Bosons with frustrated hopping on the ruby lattice at filling 1/2

Each site of the infinite ruby lattice (the 3.4.6.4 tiling) holds any number of bosons, n = b†b. A site has 2 hexagon bonds and 2 triangle bonds.
H = Σ_hexagon K_ij + Σ_triangle K_ij + Σ u_i, with K_ij = b_i†b_j + h.c. and u = (3/2)n(n − 1).
Bound e, the lowest energy per site at mean density ⟨n⟩ = 1/2.

Bounds and percentage ranges are rounded outwards (lower ends down, upper ends up). Gaps and other percentages come from the printed numbers.

Anderson's bound writes H as a sum of overlapping cluster Hamiltonians h, each at least its lowest level. A chemical potential handles the density: replacing u by v = u + 3n shifts e by 1.5. Each h conserves N = Σ n, so small N can be diagonalized (levels at or near the minimum are rounded down, to certified floors). For the tail of large N, h is bounded by a sum of one-site floors, since ±K_ij ≤ n_i + n_j.
A hexagon bond has h = K₁₂ + ¼(v₁ + v₂). On |0, 2⟩, |1, 1⟩, |2, 0⟩ it is [9/4, √2, 0; √2, 3/2, √2; 0, √2, 9/4]. For N = 0…2 the lowest levels are 0, −0.2501, −0.16. For whole n the floor is 0.375n² − 0.625n ≥ 0.6n − 0.95 on each end, so h ≥ 0.6N − 1.9, which is at least −0.1 from N = 3 on.
A triangle bond has the same h as a hexagon bond.
So e ≥ −1.5 − 0.2501 − 0.2501 ≥ −2.001.

For the star of bonds around a site, let h be 0.56u + 1.52n at the centre, plus the mean of 0.22u + 0.75n + K over its 2 hexagon neighbours, plus the mean of 0.22u + 0.75n + K over its 2 triangle neighbours. For N = 0…8 the lowest levels are 0, −0.205, −0.2979, −0.2983, −0.213, −0.045, 0.205, 0.537, 0.949. For whole n the floor is 0.84n² − 1.32n ≥ 0.3n − 0.78 on the centre, 0.165n² − 0.29n ≥ 0.3n − 0.52 on each of 2 tips and 0.165n² − 0.29n ≥ 0.3n − 0.52 on each of 2 tips, so h ≥ 0.3N − 2.86, which is at least −0.16 from N = 9 on. The stars add up to H with u replaced by u + 3.02n, so e ≥ −1.51 − 0.2983 ≥ −1.809.

Trial states bound e from above. The best Gutzwiller product of one-site states that was found has probabilities P(0), P(1), … ≈ 0.620, 0.344, 0.035, 0.001, <0.001, … with |⟨b⟩| = 0.63 on 8 of 12 sites, and 0.448, 0.447, 0.097, 0.008, <0.001, … with |⟨b⟩| = 0.79 on 4 of 12 sites; its phases are optimized over a 12-site cell. From its unrounded amplitudes, on-site energy 0.2 and hopping −1.328 give e ≤ −1.128. Products of clusters of 2 sites, holding 1/6 of the hexagon bonds and 1/3 of the triangle bonds, give −1.136. Those of 3 sites, holding all the triangle bonds, give −1.140.

In the table, a cluster's bonds first have equal weights within a class, each with its share of its ends. Then each u, n and bond gets its own weight. The chemical potential is optimized for every entry. Sectors up to the listed N (lower for a row's smaller clusters) are certified one by one. A star's rim is the bonds among its tips. Gaps from the reweighted bounds to −1.140 are relative to T = 1.33, the size of the hopping energy in the cluster product.
clusters | sites | N ≤ | states in the largest sector | e ≥ (equal) | e ≥ (reweighted) | gap | seconds
bonds | 2, 2 | 24 | 25 | −2.001 | −2.001 | 65% | 0.3
pairs of adjacent bonds of one class | 3, 3 | 5 | 21 | −1.863 | −1.862 | 54% | 0.2
triangles + hexagon bonds | 3, 2 | 5 | 21 | −1.660 | −1.409 | 20% | 0.1
4-rings | 4 | 6 | 84 | −1.851 | −1.851 | 53% | 0.08
stars | 5 | 8 | 495 | −1.809 | −1.809 | 50% | 0.8
stars with their rims | 5 | 11 | 1365 | −1.450 | −1.334 | 15% | 7

Once averaged over the lattice's symmetries, a state has the same ⟨n⟩, ⟨u⟩ and ⟨K⟩ throughout each class, and reweighting exploits that. The optimum of the equally weighted stars with their rims has these uncertified averages:
part | averages | its best share of the class's u or K
α: 1 site of degree 4 | ⟨n⟩ = 0.65, ⟨u⟩ = 0.26 | 0.45
β: 2 sites of degree 1 | ⟨n⟩ = 0.75, ⟨u⟩ = 0.34 | 0.25
γ: 2 sites of degree 2 | ⟨n⟩ = 0.13, ⟨u⟩ = 0.003 | 0.30
2 hexagon bonds α–β | ⟨K⟩ = −1.35 | 1.00
2 triangle bonds α–γ | ⟨K⟩ = −0.56 | 0.70
1 triangle bond γ–γ | ⟨K⟩ = 0.24 | 0.30
After reweighting, ⟨u⟩ = 0.12 on sites, ⟨K⟩ = −0.98 on hexagon bonds and ⟨K⟩ = −0.48 on triangle bonds. Leaving the weights of n, of u or of the bonds unoptimized gives −1.398, −1.335 or −1.345. With all weights free, also making equivalent sites agree on every P(n) up to n = 4 adds nothing visible. At the reweighted optimum (−1.334) the 5-site cluster has N = 2 and 3 with weights 0.50 and 0.50, and P(n) ≈ 0.540, 0.420, 0.040, <0.001, … on a site of degree 4, against 0.558, 0.386, 0.053, 0.003, <0.001, … in the cluster product. Thus −1.334 ≤ e ≤ −1.140, and the Gutzwiller bound is too high by 0.90% to 16% of T.

With the hopping scaled by s, using reweighted stars with their rims:
s | e ≥ | Gutzwiller e ≤ | its largest |⟨b⟩|
1/4 | −0.286 | −0.209 | 0.65
1/2 | −0.620 | −0.488 | 0.73
3/4 | −0.973 | −0.801 | 0.77
5/4 | −1.700 | −1.463 | 0.81
3/2 | −2.069 | −1.803 | 0.81
2 | −2.810 (limited by the tail) | −2.491 | 0.83
As e is concave in s, the true hopping energy at s = 1 is at least (−2.81 + 1.14)/1 = −1.67 and at most (−1.14 + 0.286)/0.75 < −1.138.